Stability against breakup of a negative biexciton with hole mass 1.25 and electron mass 1

Five point charges move in continuous three-dimensional space, with H = Σ pᵢ²/2mᵢ + Σᵢ<ⱼ qᵢqⱼ/rᵢⱼ and ħ = 1. Particles 1 to 5 have charges +1, +1, −1, −1, −1 and masses 1.25, 1.25, 1, 1, 1. E is the bottom of the spectrum, at zero total momentum. No exclusion principle is imposed, as if identical particles were bosons or all had different internal states. Labels such as 13 name groups of particles. Is there a bound state, and by how much?

All bounds are rounded outwards (lower ones down, upper ones up). Percentages come from the printed numbers and, except the first trial function's, are rounded down.

By the HVZ theorem the continuum starts at the lowest breakup into two fragments. A trial energy proves binding only against lower bounds on those. A fragment with no attraction counts as 0, and a pair with attraction −g/r and ν = 1/mᵢ + 1/mⱼ has −g²/(2ν). Triples are bounded below by a verified local energy (Barta) or by their pairs, and quadruples by a splitting into triples or by H₂'s clamped-nuclei curve. Upper bounds come from Gaussians or from their own breakups. Rounded outwards:
13, 14, 15, 23, 24, 25: g = 1, ν = 1.8, energy [−0.27778, −0.27777]
123, 124, 125: [−0.29333, −0.29177], at least 5.0% below its pair 13
134, 135, 145, 234, 235, 245: [−0.29238, −0.29066], at least 4.6% below its pair 13
1234, 1235, 1245: [−0.63333, −0.57363]
1345, 2345: [−0.41739, −0.29066]

The breakups, up to symmetry, are:
fragments | their charges | energy
1234 + 5 | 0, −1 | [−0.63333, −0.57363]
134 + 25 | −1, 0 | [−0.57016, −0.56843]
123 + 45 | +1, −2 | [−0.29333, −0.29177]
1345 + 2 | −2, +1 | [−0.41739, −0.29066]
345 + 12 | −3, +2 | 0
The lowest is 1234 + 5.

A first trial function is exp(−Σ aᵢⱼrᵢⱼ²), with a₁₃ = a₁₄ = a₁₅ = a₂₃ = a₂₄ = a₂₅ = 0.024 and the rest zero. Its kinetic energy is (3/2)Σaν ≈ (3/2)(6 × 0.024 × 1.8) ≈ 0.389. Each ⟨1/r⟩ is √(8/(πΩ)), where Ω is the pair's resistance in a network of conductances aᵢⱼ: Ω₁₂ = 27.78, Ω₁₃ = Ω₁₄ = Ω₁₅ = Ω₂₃ = Ω₂₄ = Ω₂₅ = 27.78, Ω₃₄ = Ω₃₅ = Ω₄₅ = 41.67. The potential energy is 0.3028 − 6 × 0.3028 + 3 × 0.2472 ≈ −0.772. The total, about −0.383, is 40% short of −0.63333.

Sums of such Gaussians, symmetrized and with every aᵢⱼ locally optimized as a random search adds terms, under a growing cap on their widths, give in ball arithmetic the upper bounds U. Margins are relative, and rounded down.
Gaussians | U | margin below −0.63333 | below −0.57363 (no proof) | seconds
1 | −0.542 | −14.5% | −5.52% | 0.04
4 | −0.598 | −5.58% | 4.24% | 0.2
12 | −0.614 | −3.06% | 7.03% | 0.9
35 | −0.61797 | −2.43% | 7.72% | 2.9
100 | −0.61853 | −2.34% | 7.82% | 12
300 | −0.61859 | −2.33% | 7.83% | 77

The best U is 0.045 below the fragments' own upper bound, but two upper bounds prove nothing. Binding stays unproved until 1234 + 5 can be shown to lie above −0.61859. A separate splitting of H into triples gives E ≥ −0.9643, so the binding energy is at most 0.391.

In the last trial state (⟨1/r⟩ is rounded so as to raise the energy, and ⟨r⟩ is uncertified):
pairs | qᵢqⱼ | ⟨1/r⟩ | ⟨r⟩ | ⟨r⟩ of the pair alone
12 | +1 | 0.26457 | 4.86 | –
13, 14, 15, 23, 24, 25 | −1 | 0.35816 | 4.49 | 2.70
34, 35, 45 | +1 | 0.21576 | 5.99 | –